A quantum dot of 15 unit cubes in four layers

Layer 1:
· · · · ·
· · · · ·
· · A · ·
· · · · ·

Layer 2:
· · B · ·
· · C · ·
D E F · ·
· · G · ·

Layer 3:
· · · · ·
· · H · ·
· I J K L
· M · · ·

Layer 4:
· · · · ·
· · · · ·
· · N · ·
· · O · ·

Layers are stacked along z, with x to the right and y up the page. Bound the lowest eigenvalue λ of the continuum −∇² in the union of A to O, with ψ = 0 on its surface. Then bound the probabilities of some well-occupied cubes.

Bounds, including those on probabilities, are rounded outwards (lower ones down, upper ones up). Gaps and the probabilities' ranges come from the printed bounds.

Enlarging the dot lowers λ, so the enclosing 5×4×4 box gives λ ≥ π²(1/25 + 1/16 + 1/16) ≥ 1.628. The ball of the same volume 15, with a radius just under 1.5300, lies lower too (Faber–Krahn), so λ ≥ π²/1.5300² ≥ 4.216. Along a wall-to-wall chord of length ℓ, the kinetic energy is at least π²/ℓ² per unit probability. Summed over the axis-parallel chords through a point, 1/ℓ² is 1/16 + 1/16 + 1/9 = 17/72 in F; 1/16 + 1/16 + 1/4 = 3/8 in J; 1/16 + 1/4 + 1/4 = 9/16 in I; 1/16 + 1/4 + 1 = 21/16 in C and N; 1/9 + 1/4 + 1 = 49/36 in E; 1/4 + 1/4 + 1 = 3/2 in H; and no less in A, B, D, G, K, L, M and O. So λ ≥ 17π²/72 ≥ 2.330.

A plane section, which costs at least its own lowest level (certified separately), can replace two of the chords. Each cube then pays for its section and for the chord normal to it.

normal | sections and their lower bounds | a cheapest cube | λ ≥
x | ABCFGHJNO 3.98; EIM 9.58; D, K, L 19.73 | J: 3.98 + π²/16 | 4.59
y | ADEFIJKLN 4.00; CH 12.33; B, G, M, O 19.73 | F: 4.00 + π²/16 | 4.61
z | HIJKLM 7.65; BCDEFG 7.94; NO 12.33; A 19.73 | J: 7.65 + π²/16 | 8.26

The inscribed 1×2×2 box CFHJ gives λ ≤ 3π²/2 ≤ 14.81. A better trial state mixes the normalized ground states of four boxes, each extended by zero: u₁ on CFHJ (1×2×2, level 14.81), u₂ on EFIJ (2×1×2, level 14.81), u₃ on BCFG (1×4×1, level 20.36) and u₄ on IJKL (4×1×1, level 20.36). Where they overlap, (∫uᵢuⱼ, ∫∇uᵢ·∇uⱼ) is (0.360, 2.67) for u₁u₂; (0.509, 6.60) for u₁u₃; (0.208, 1.16) for u₁u₄ and u₂u₃; (0.360, 4.67) for u₂u₄. These are rounded to the safe side, and ψ = 5u₁ + 5u₂ + u₃ + u₄ has ∫ψ² ≥ 82.85 and ∫|∇ψ|² ≤ 1050.62, so λ ≤ 12.69.

Hersch's method gives each shared face its own number p, and adds p∫ψ² over that face to the energy on one side and −p∫ψ² on the other, which changes nothing in total. Each cube then separates into intervals with these Robin coefficients at their ends (∞ at walls), and λ is at least the lowest cube's level. The table gives each interval's two coefficients and its ground state, with rounded constants and coordinates measured within the cube, and adds up the exact levels, each rounded down.

cube | x ends: ground state | y | z | level ≥
A | (∞, ∞): sin(πx) | (∞, ∞): sin(πy) | (∞, −3.2): sinh(3.19z) | 9.86 + 9.86 − 10.18 = 9.54
B | (∞, ∞): sin(πx) | (−3.2, ∞): sinh(3.19(1−y)) | (∞, ∞): sin(πz) | 9.86 − 10.18 + 9.86 = 9.54
C | (∞, ∞): sin(πx) | (−1.6, 3.2): sinh(1.55(1−y) + 0.53) | (∞, −0.3): sin(1.35z) | 9.86 − 2.41 + 1.82 = 9.27
D | (∞, −3.2): sinh(3.19x) | (∞, ∞): sin(πy) | (∞, ∞): sin(πz) | −10.18 + 9.86 + 9.86 = 9.54
E | (3.2, −1.6): sinh(1.55x + 0.53) | (∞, ∞): sin(πy) | (∞, −0.3): sin(1.35z) | −2.41 + 9.86 + 1.82 = 9.27
F | (1.6, ∞): sin(2.20(1−x)) | (3.2, 1.6): sin(1.79y + 0.51) | (3.2, −0.1): sin(1.14z + 0.34) | 4.83 + 3.20 + 1.30 = 9.33
G | (∞, ∞): sin(πx) | (∞, −3.2): sinh(3.19y) | (∞, ∞): sin(πz) | 9.86 − 10.18 + 9.86 = 9.54
H | (∞, ∞): sin(πx) | (−2, ∞): sinh(1.92(1−y)) | (0.3, ∞): sin(1.74(1−z)) | 9.86 − 3.67 + 3.03 = 9.22
I | (∞, −0.9): sin(0.542x) | (3.2, ∞): sin(2.48(1−y)) | (0.3, ∞): sin(1.74(1−z)) | 0.29 + 6.15 + 3.03 = 9.47
J | (0.9, 3.2): sin(1.61(1−x) + 0.47) | (∞, 2): sin(2.29y) | (0.1, 2.6): sin(1.22(1−z) + 0.44) | 2.60 + 5.23 + 1.47 = 9.30
K | (−3.2, 3.2): exp(−3.2x) | (∞, ∞): sin(πy) | (∞, ∞): sin(πz) | −10.24 + 9.86 + 9.86 = 9.48
L | (−3.2, ∞): sinh(3.19(1−x)) | (∞, ∞): sin(πy) | (∞, ∞): sin(πz) | −10.18 + 9.86 + 9.86 = 9.54
M | (∞, ∞): sin(πx) | (∞, −3.2): sinh(3.19y) | (∞, ∞): sin(πz) | 9.86 − 10.18 + 9.86 = 9.54
N | (∞, ∞): sin(πx) | (3.2, ∞): sin(2.48(1−y)) | (−2.6, ∞): sinh(2.57(1−z)) | 9.86 + 6.15 − 6.61 = 9.40
O | (∞, ∞): sin(πx) | (∞, −3.2): sinh(3.19y) | (∞, ∞): sin(πz) | 9.86 − 10.18 + 9.86 = 9.54

Hence λ ≥ 9.22, set by H, which beats the planes' 8.26. Subdividing tightens this. Each row below uses the optimal p on its grid for the lower bound, and Rayleigh–Ritz with piecewise triquadratic functions for the upper one. Graded parts grow as 1:3:5 from both ends.

parts per side | numbers p | functions | lower | upper | gap/upper | time
1 | 16 | 33 | 9.34 | 11.05 | 15% | 9 ms
2 equal | 244 | 555 | 9.68 | 10.80 | 10% | 30 ms
4 equal | 2416 | 5943 | 10.11 | 10.67 | 5.2% | 0.4 s
4 graded | 2416 | 5943 | 10.27 | 10.63 | 3.4% | 0.6 s
6 graded | 8676 | 21923 | 10.42 | 10.61 | 1.8% | 3.9 s

Add a potential ±v where the ground state has probability P. As a trial state it gives λ(±v) ≤ λ ± vP, so with λ ≤ 10.61, Hersch's lower bounds on λ(+v) and λ(−v) confine P.

place | v | λ(+v) ≥ | λ(−v) ≥ | proved range of P | best trial state
J | 5 | 11.46 | 8.01 | 17.0% to 52.0% | 33.5%
F | 5 | 11.37 | 8.08 | 15.2% to 50.6% | 32.0%
I | 5 | 10.60 | 9.47 | at most 22.8% | 9.3%